Forces and potentials from energy bounds for ¹A₁, ³A₁ and ³B₂ in BH₂⁵⁺ (equilateral triangle, R = 1 bohr)

Two electrons move in the continuum around fixed nuclei: B, H(1) and H(2) form an equilateral triangle of side R, where R = 1. In atomic units Ĥ = h₁ + h₂ + 1/r₁₂, with h = −∇²/2 − 5/r_B − 1/r_H(1) − 1/r_H(2). Energies omit the nuclear repulsion, 1/1 + 2·5/1 = 11. The point group is C2v, with B at (0, 0, 0.25), H(1) at (0, 0.50, −0.62) and H(2) at (0, −0.50, −0.62). In each of the sectors ¹A₁ (totally symmetric), ³A₁ and ³B₂ (transforming like y), the levels are E₀ ≤ E₁ ≤ …, with each multiplet counted once. What does an enclosure of E₀ prove about the exact state?

Bounds are rounded outwards (lower ones and ρ down, upper ones up), and the factor 2λ + 2c − s is rounded up. Relative widths come from the printed numbers.

Certified lower bounds on the levels of h include −14.512 (1a₁), −5.900 (2a₁), −5.064 (1b₂), −4.395 (3a₁), −2.938 (2b₂), −2.882 (4a₁) and −2.389 (3b₂). Their sums bound the levels of Ĥ, as the repulsion is positive. Bazley's projection, 1/r₁₂ ≥ (Q r₁₂ Q)⁻¹ with Q spanned by the pairs of 29 orbitals, restores part of it:

sector | some low configurations without repulsion | Bazley's E₀ ≥ | Bazley's E₁ ≥
¹A₁ | (1a₁)² −29.024, 1a₁ 2a₁ −20.412, 1a₁ 3a₁ −18.907 | −26.261 | −19.171
³A₁ | 1a₁ 2a₁ −20.412, 1a₁ 3a₁ −18.907, 1a₁ 4a₁ −17.394 | −19.330 | −17.895
³B₂ | 1a₁ 1b₂ −19.576, 1a₁ 2b₂ −17.450, 1a₁ 3b₂ −16.901 | −18.457 | −16.692

A normalized ψ of K correlated Gaussians has λ = ⟨Ĥ⟩ and r = (Ĥ − λ)ψ. Even with half its kinetic energy, h is certified to stay above −29. So with T the electrons' kinetic energy and any s > 0, Ĥ + c ≥ (T + s)/2 for c = 58 + s/2. Given ρ ≤ E₁ and μ ≥ ⟨r|(Ĥ + c)⁻¹|r⟩, the weighted Temple inequality bounds λ − E₀ by ε = μ(ρ + c)/(ρ − λ). Where Bazley's bound on E₀ is closer, ε is the distance to that. The part χ of ψ orthogonal to the exact state lies above ρ and has ⟨χ|Ĥ − E₀|χ⟩ ≤ ε, so ‖χ‖² ≤ b = ε/(ρ − λ) and ⟨χ|T|χ⟩ ≤ τ = 2ε + (2λ + 2c − s)b. By hydrogen's inequality ⟨χ|1/r|χ⟩ ≤ ‖χ‖‖∇χ‖, its 1/r₁₂ is at most √(bτ), and its Σ1/r over both electrons twice that. For an operator A ≥ 0, √⟨A⟩ obeys the triangle inequality, so the exact mean lies between the two values (√⟨ψ|A|ψ⟩ ± √⟨χ|A|χ⟩)², once the larger is divided by 1 − b. Each step is rounded outwards, with μ covering the rounding of λ, and each ± has one more unit in its last digit for the rounding of the root before it.

¹A₁ has ρ = −19.171, s = 20 and c = 68. Some smaller bases give:

K | λ | μ | ε | b | τ | √(T in ψ) ± √τ | exact T
16 | −26.0598 | 0.00488 | 0.0346 | 0.00503 | 0.391 | 4.686 ± 0.627 | [16, 29]
32 | −26.06173 | 0.000526 | 0.00373 | 0.000542 | 0.0421 | 4.686 ± 0.207 | [20.0, 24.0]
64 | −26.061925 | 2.69×10⁻⁵ | 0.000191 | 2.78×10⁻⁵ | 0.00216 | 4.6855 ± 0.0466 | [21.51, 22.40]

At K = 128 (24 s), λ = −26.0619351 and μ = 2.68×10⁻⁶. Rounding up, ε = 0.0000190, b = 0.0000190/6.8909351 = 2.76×10⁻⁶, τ = 2·0.0000190 + 63.88·2.76×10⁻⁶ = 0.000215 and √(bτ) = 2.44×10⁻⁵.

A | mean in ψ | its root ± √(bound in χ) | exact mean | relative width
T | 21.95369 | 4.6855 ± 0.0148 | [21.81, 22.10] | 1.3%
1/r₁₂ | 2.805613 | 1.67500 ± 0.00495 | [2.789, 2.823] | 1.2%
Σ1/r_B | 9.350689 | 3.05789 ± 0.00700 | [9.307, 9.394] | 0.93%
Σ1/r_H(1) | 2.033899 | 1.42615 ± 0.00700 | [2.013, 2.054] | 2.0%

³A₁ has ρ = −17.895, s = 20 and c = 68. Some smaller bases give:

K | λ | μ | ε | b | τ | √(T in ψ) ± √τ | exact T
32 | −19.319 | 0.00294 | 0.011 | 0.00773 | 0.621 | 3.978 ± 0.790 | [10, 23]
64 | −19.32115 | 0.000242 | 0.00851 | 0.00597 | 0.479 | 3.978 ± 0.694 | [10, 22]
128 | −19.32124 | 2.91×10⁻⁵ | 0.00103 | 0.000723 | 0.0580 | 3.978 ± 0.242 | [13.9, 17.9]

At K = 256 (76 s), λ = −19.321253 and μ = 4.81×10⁻⁶. Rounding up, ε = 0.000169, b = 0.000169/1.426253 = 0.000119, τ = 2·0.000169 + 77.36·0.000119 = 0.00955 and √(bτ) = 0.00107.

A | mean in ψ | its root ± √(bound in χ) | exact mean | relative width
T | 15.82500 | 3.9781 ± 0.0979 | [15.0, 16.7] | 11%
1/r₁₂ | 1.04890 | 1.0242 ± 0.0329 | [0.98, 1.12] | 13%
Σ1/r_B | 6.22894 | 2.4958 ± 0.0464 | [5.99, 6.47] | 7.7%
Σ1/r_H(1) | 2.52522 | 1.5891 ± 0.0464 | [2.37, 2.68] | 12%

³B₂ has ρ = −16.692, s = 20 and c = 68. Some smaller bases give:

K | λ | μ | ε | b | τ | √(T in ψ) ± √τ | exact T
32 | −18.4464 | 0.00157 | 0.0106 | 0.00605 | 0.500 | 3.914 ± 0.709 | [10, 22]
64 | −18.44712 | 0.000182 | 0.00533 | 0.00304 | 0.252 | 3.914 ± 0.503 | [11.6, 19.6]
128 | −18.447202 | 2.64×10⁻⁵ | 0.000772 | 0.000440 | 0.0364 | 3.914 ± 0.192 | [13.8, 16.9]

At K = 256 (67 s), λ = −18.447210 and μ = 7.01×10⁻⁶. Rounding up, ε = 0.000205, b = 0.000205/1.755210 = 0.000117, τ = 2·0.000205 + 79.11·0.000117 = 0.00967 and √(bτ) = 0.00107.

A | mean in ψ | its root ± √(bound in χ) | exact mean | relative width
T | 15.31675 | 3.9137 ± 0.0985 | [14.5, 16.1] | 10%
1/r₁₂ | 1.07233 | 1.0355 ± 0.0329 | [1.00, 1.15] | 14%
Σ1/r_B | 6.12810 | 2.4755 ± 0.0464 | [5.90, 6.37] | 7.7%
Σ1/r_H(1) | 2.09790 | 1.4484 ± 0.0464 | [1.96, 2.24] | 13%

The total energy E is E₀ ∈ [λ − ε, λ] plus the centres' own 11. The virial theorem gives the force on a uniform stretch, −R dE/dR = E + ⟨T⟩:

state | E | E + ⟨T⟩ | dE/dR | the frame tends to
¹A₁ | [−15.0620, −15.0619] | [6.7480, 7.0381] | [−7.04, −6.74] | expand
³A₁ | [−8.3215, −8.3212] | [6.6785, 8.3788] | [−8.4, −6.6] | expand
³B₂ | [−7.4475, −7.4472] | [7.0525, 8.6528] | [−8.7, −7.0] | expand

The exact means are ordered (with overlapping ones in braces) as follows.
T: {³B₂, ³A₁} < ¹A₁
1/r₁₂: {³A₁, ³B₂} < ¹A₁
Σ1/r_B: {³B₂, ³A₁} < ¹A₁
Σ1/r_H(1): {³B₂, ¹A₁} < ³A₁